Quantum free energy of a triangle of quartic wells at T = 1

With ħ and Boltzmann's constant 1, H = (p_x² + p_y² + p_z²)/2 + V on the whole of space, and V = −(1/2)x² + xy + xz − (1/2)y² + yz − (1/2)z² + (1/4)x⁴ + (1/4)y⁴ + (1/4)z⁴. Bound F = −T ln Z, where Z = tr e^(−H/T).

Bounds are rounded outwards (lower ones down, upper ones up), and the gaps between them come from the printed numbers, unless stated otherwise.

Take a Gaussian state centred at 0 with covariances [1, −1/3, −1/3; −1/3, 1, −1/3; −1/3, −1/3, 1] in position and [13/11, 1/11, 1/11; 1/11, 13/11, 1/11; 1/11, 1/11, 13/11] in momentum. By Wick, ⟨x⁴⟩ = 3, ⟨y⁴⟩ = 3, ⟨z⁴⟩ = 3, ⟨x²⟩ = 1, ⟨xy⟩ = −1/3, ⟨xz⟩ = −1/3, ⟨y²⟩ = 1, ⟨yz⟩ = −1/3 and ⟨z²⟩ = 1, so ⟨H⟩ = 39/22 + 3/4 + 3/4 + 3/4 − 1/2 − 1/3 − 1/3 − 1/2 − 1/3 − 1/2 = 67/44. The covariances' product has eigenvalues (n + ½)² = 5/11, 16/11, 16/11, and those Bose occupations give the entropy S = Σ[(n + 1)ln(n + 1) − n ln n] ≈ 2.8072. Any state has ⟨H⟩ − TS ≥ F (Gibbs–Bogoliubov), so F ≤ −1.2844.

Oscillator states |n,m,l⟩ of frequencies 6/5, 6/5 and 6/5 have ⟨H⟩ = (25/96)n² + (25/96)m² + (25/96)l² + (71/160)n + (71/160)m + (71/160)l + 213/320, whose lowest values are 0.666, 1.370, 1.370, 1.370, 2.074, 2.074, 2.074. By Peierls's inequality their Boltzmann factors sum to at most Z, so all those with n, m, l ≤ 9 together give F ≤ −0.8691.

From below, V = (2/3)x² + xy + xz + (2/3)y² + yz + (2/3)z² − 49/12 + P with P = (1/4)(x² − 7/3)² + (1/4)(y² − 7/3)² + (1/4)(z² − 7/3)² ≥ 0. Dropping P lowers every level, and leaves a harmonic well with floor −49/12, Hessian [4/3, 1, 1; 1, 4/3, 1; 1, 1, 4/3] and ω² = 1/3, 1/3, 10/3. The floor plus Σ T ln(2 sinh(ω/2T)), about −4.0833 − 0.5355 − 0.5355 + 0.7372, gives F ≥ −4.4171.

Another split, picked for its gap in a larger basis, is V = (5/4)x² + xy + xz + (5/4)y² + yz + (5/4)z² − 147/16 + P with P = (1/4)(x² − 7/2)² + (1/4)(y² − 7/2)² + (1/4)(z² − 7/2)². Now keep P, and let Π project on the harmonic well's states of few quanta. The levels of ΠHΠ bound F from above. Replacing P by the smaller PΠ(ΠPΠ)⁻¹ΠP (Bazley–Fox) bounds it from below, and changes only finitely many harmonic levels, so the rest sum exactly. Gaps are relative to the estimated mean energy above V's minimum, Δ ≈ 3.39.
quanta | states | F ≥ | F ≤ | gap/Δ | time
1 | 4 | −6.366 | −0.312 | 179% | <0.01 s
2 | 10 | −5.483 | −0.981 | 133% | 0.01 s
3 | 20 | −4.564 | −1.418 | 93% | 0.02 s
4 | 35 | −3.681 | −1.678 | 59% | 0.03 s
6 | 84 | −2.459 | −1.884 | 17% | 0.1 s
8 | 165 | −2.069 | −1.944 | 3.7% | 0.4 s
11 | 364 | −1.979 | −1.967 | 0.35% | 1 s
14 | 680 | −1.9717 | −1.9704 | 0.038% | 5 s
With 165 states the first levels lie in [−0.217, −0.212], [0.03, 0.06], [0.03, 0.06], [0.51, 0.53], [0.51, 0.53], [0.87, 0.95], [1.20, 1.23]. With the first split, 84 states would leave an unrounded gap of 34% of Δ. That split's harmonic bound beats the first row's lower bound.

These are the bounds on F over a range of temperatures, with each simple method's parameters chosen anew.
T | harmonic: F ≥ | 680 states | Gaussian: F ≤ | Peierls: F ≤
2 | −8.871 | [−5.660, −5.596] | −4.737 | −4.430
1 | −4.418 | [−1.972, −1.970] | −1.284 | −0.869
1/2 | −2.821 | [−0.759, −0.758] | −0.208 | 0.118
1/4 | −2.277 | [−0.366, −0.365] | 0.081 | 0.229